Contact forces on a line: energy bounds for AAAABC with masses 2 : 1 : 1

Particles on a continuous line, at zero total momentum, have H = Σpᵢ²/2mᵢ − Σgᵢⱼ δ(xᵢ − xⱼ), with ħ = 1, masses m_A = 2, m_B = 1 and m_C = 1, and couplings g_AA = 1, g_AB = 4, g_AC = 1 and g_BC = 2. Like particles are bosons. Bound the bottom E of the spectrum of AAAABC, and test its stability.

Bounds given as decimals are rounded outwards (lower ones down, upper ones up), and decimal values of ε down. Percentages come from the printed numbers.

Pairs. If the kinetic energy is shared out as Σaᵢⱼpᵢⱼ², with pᵢⱼ conjugate to xᵢ − xⱼ, each attractive pair contributes at least −g²/4a. With μ the reduced mass, the naive a = 1/(10μ) drops the pairs' overall motion, and Hall and Post's a = (mᵢ + mⱼ)/(2μΣm) does not. Their optimized version also mixes spectators' momenta into each pᵢⱼ (particles are numbered alphabetically). Percentages are gaps to the best upper bound, relative to its size.
The attractive pairs AA, AB, AC and BC get a = (1/10, 3/20, 3/20, 1/5) and E ≥ 6 × (−5/2) + 4 × (−80/3) + 4 × (−5/3) − 5 = −400/3 (162%), or a = (1/5, 9/40, 9/40, 1/5) and E ≥ 6 × (−5/4) + 4 × (−160/9) + 4 × (−10/9) − 5 = −1585/18 (73%). With p₁₂ = (p₁ − p₂)/2, p₁₅ = (p₁ − p₅)/2 − (3/46)(p₂ + p₃ + p₄) − (1/46)p₆, p₁₆ = (p₁ − p₆)/2 + (11/48)(p₂ + p₃ + p₄) + (1/4)p₅ and p₅₆ = (p₅ − p₆)/2 + (25/94)(p₁ + p₂ + p₃ + p₄), the shares can be a = (0.10792, 0.41073, 0.14800, 0.29120), rounded down, and E ≥ −63.05 (24%).

Orderings. Cut space into the orderings of the particles, and split each contact's g into shares y and y′ for the two orderings that meet there. In one ordering, give the particles numbers u that step up by y from left to right. Completing the squares |∂ᵢΨ + 2mᵢuᵢΨ|², with Σmu shifted to 0, absorbs those shares and leaves the energy ε = −2[Σmu² − (Σmu)²/Σm], so E ≥ min ε. One choice is y = g/2. Another is Barta's, 2mᵢuᵢ = −∂ᵢ ln ψ for ψ = exp(−Σκᵢⱼ|xᵢ − xⱼ|) with κ = μg, and then ε is ψ's local energy. Mirror images are counted together.
Here κ = 1 (AA), 8/3 (AB), 2/3 (AC) and 1 (BC).
ordering | ε for y = g/2 | 2mu from ψ | its ε
AAAABC | −199/5 | −19/3, −13/3, −7/3, −1/3, 29/3, 11/3 | −626/9
AAAACB | −79/5 | −19/3, −13/3, −7/3, −1/3, 5/3, 35/3 | −770/9
AAABAC | −1821/20 | −19/3, −13/3, −7/3, 13/3, 5, 11/3 | −346/9
AAABCA | −319/5 | −19/3, −13/3, −7/3, 13/3, 7/3, 19/3 | −344/9
AAACAB | −105/4 | −19/3, −13/3, −7/3, 1/3, 1, 35/3 | −760/9
AAACBA | −259/5 | −19/3, −13/3, −7/3, 1/3, 19/3, 19/3 | −416/9
AABAAC | −491/5 | −19/3, −13/3, −1, 3, 5, 11/3 | −274/9
AABACA | −2061/20 | −19/3, −13/3, −1, 3, 7/3, 19/3 | −272/9
AABCAA | −339/5 | −19/3, −13/3, −1, 1, 13/3, 19/3 | −274/9
AACAAB | −131/5 | −19/3, −13/3, −1, −1, 1, 35/3 | −754/9
AACABA | −1629/20 | −19/3, −13/3, −1, −1, 19/3, 19/3 | −410/9
ABAAAC | −1509/20 | −19/3, −19/3, 1, 3, 5, 11/3 | −410/9
ABAACA | −79 | −19/3, −19/3, 1, 3, 7/3, 19/3 | −136/3
ACAAAB | −501/20 | −19/3, −7/3, −3, −1, 1, 35/3 | −752/9
BAAAAC | −114/5 | −35/3, −1, 1, 3, 5, 11/3 | −754/9
Halving is limited by AABACA, where u = (0, 1/2, 5/2, 9/2, 5, 11/2) and E ≥ −2[531/4 − (57/2)²/10] = −2061/20 (103%). Barta's choice is limited by AAAACB, and gives E ≥ −770/9 (68%).

Best shares. Maximizing min ε, with y + y′ ≥ g at each contact, is a convex problem, whose solution is rounded here. The last column compares its multipliers with the orderings' probabilities in the best one-term trial state, each rounded so that they add up to 1.
ordering | y | ε | probability
AAAABC | 0.5, 0.5, 0.5, 3.81, −1.68 | −52.11 | 0.100 / 0.091
AAAACB | 0.5, 0.5, 0.5, 0.65, 3.68 | −52.14 | 0.048 / 0.038
AAABAC | 0.5, 0.5, 2.5, 0.19, 0.36 | −52.48 | 0.099 / 0.111
AAABCA | 0.5, 0.5, 2.71, −0.41, 0.64 | −52.40 | 0.052 / 0.059
AAACAB | 0.5, 0.5, 0.59, 0.35, 3.89 | −52.20 | 0.046 / 0.035
AAACBA | 0.5, 0.5, 0.56, 2.41, 0.11 | −52.27 | 0.042 / 0.045
AABAAC | 0.5, 1.21, 1.5, 0.5, 0.48 | −52.21 | 0.100 / 0.119
AABACA | 0.5, 1.34, 1.29, 0.42, 0.52 | −51.98 | 0.053 / 0.063
AABCAA | 0.5, 1.44, 1, 0.58, 0.5 | −52.16 | 0.043 / 0.052
AACAAB | 0.5, 0.53, 0.41, 0.5, 3.93 | −52.41 | 0.049 / 0.038
AACABA | 0.5, 0.52, 0.44, 2.56, 0.07 | −52.09 | 0.045 / 0.048
ABAAAC | −0.07, 2.79, 0.5, 0.5, 0.52 | −52.03 | 0.102 / 0.110
ABAACA | 0.02, 2.66, 0.5, 0.48, 0.48 | −52.39 | 0.055 / 0.059
ACAAAB | 0.47, 0.47, 0.5, 0.5, 3.98 | −52.24 | 0.059 / 0.046
BAAAAC | 4.07, 0.5, 0.5, 0.5, 0.53 | −52.24 | 0.107 / 0.086
So E ≥ −52.48, and with six decimals in y, E ≥ −52.22 (2.8%, 0.1 s).

Upper bounds. The state exp(−Σ c × gap between neighbours) is continuous if each rate c depends only on the two groups that the gap separates, and an ordering then has weight Π1/c, as does its mirror image.
Barta's ψ has c = 19/3 (A|AAABC), 35/3 (B|AAAAC), 11/3 (C|AAAAB), 32/3 (AA|AABC), 38/3 (AB|AAAC), 26/3 (AC|AAAB), 40/3 (BC|AAAA), 13 (AAA|ABC) and 35/3 (AAB|AAC), and the weighted mean of its ε gives E ≤ −48.70. Rates (7.5, 9.6, 4, 12, 13, 9.9, 12, 14, 13) give −50.43, and a sum of six such terms gives −50.82 (11 s).

Result. The same method bounds the fragments, whose energies are the break-up thresholds. For the whole cluster, −52.22 ≤ E ≤ −50.82. The thresholds obey E(AAAAB) ≥ −43.14, E(AAABC) ≥ −33.11, E(AAAB) + E(AC) ≥ −26.95 and E(AABC) + E(AA) ≥ −18.95, and the rest are no lower than the last, so AAAABC is stable by at least 7.6.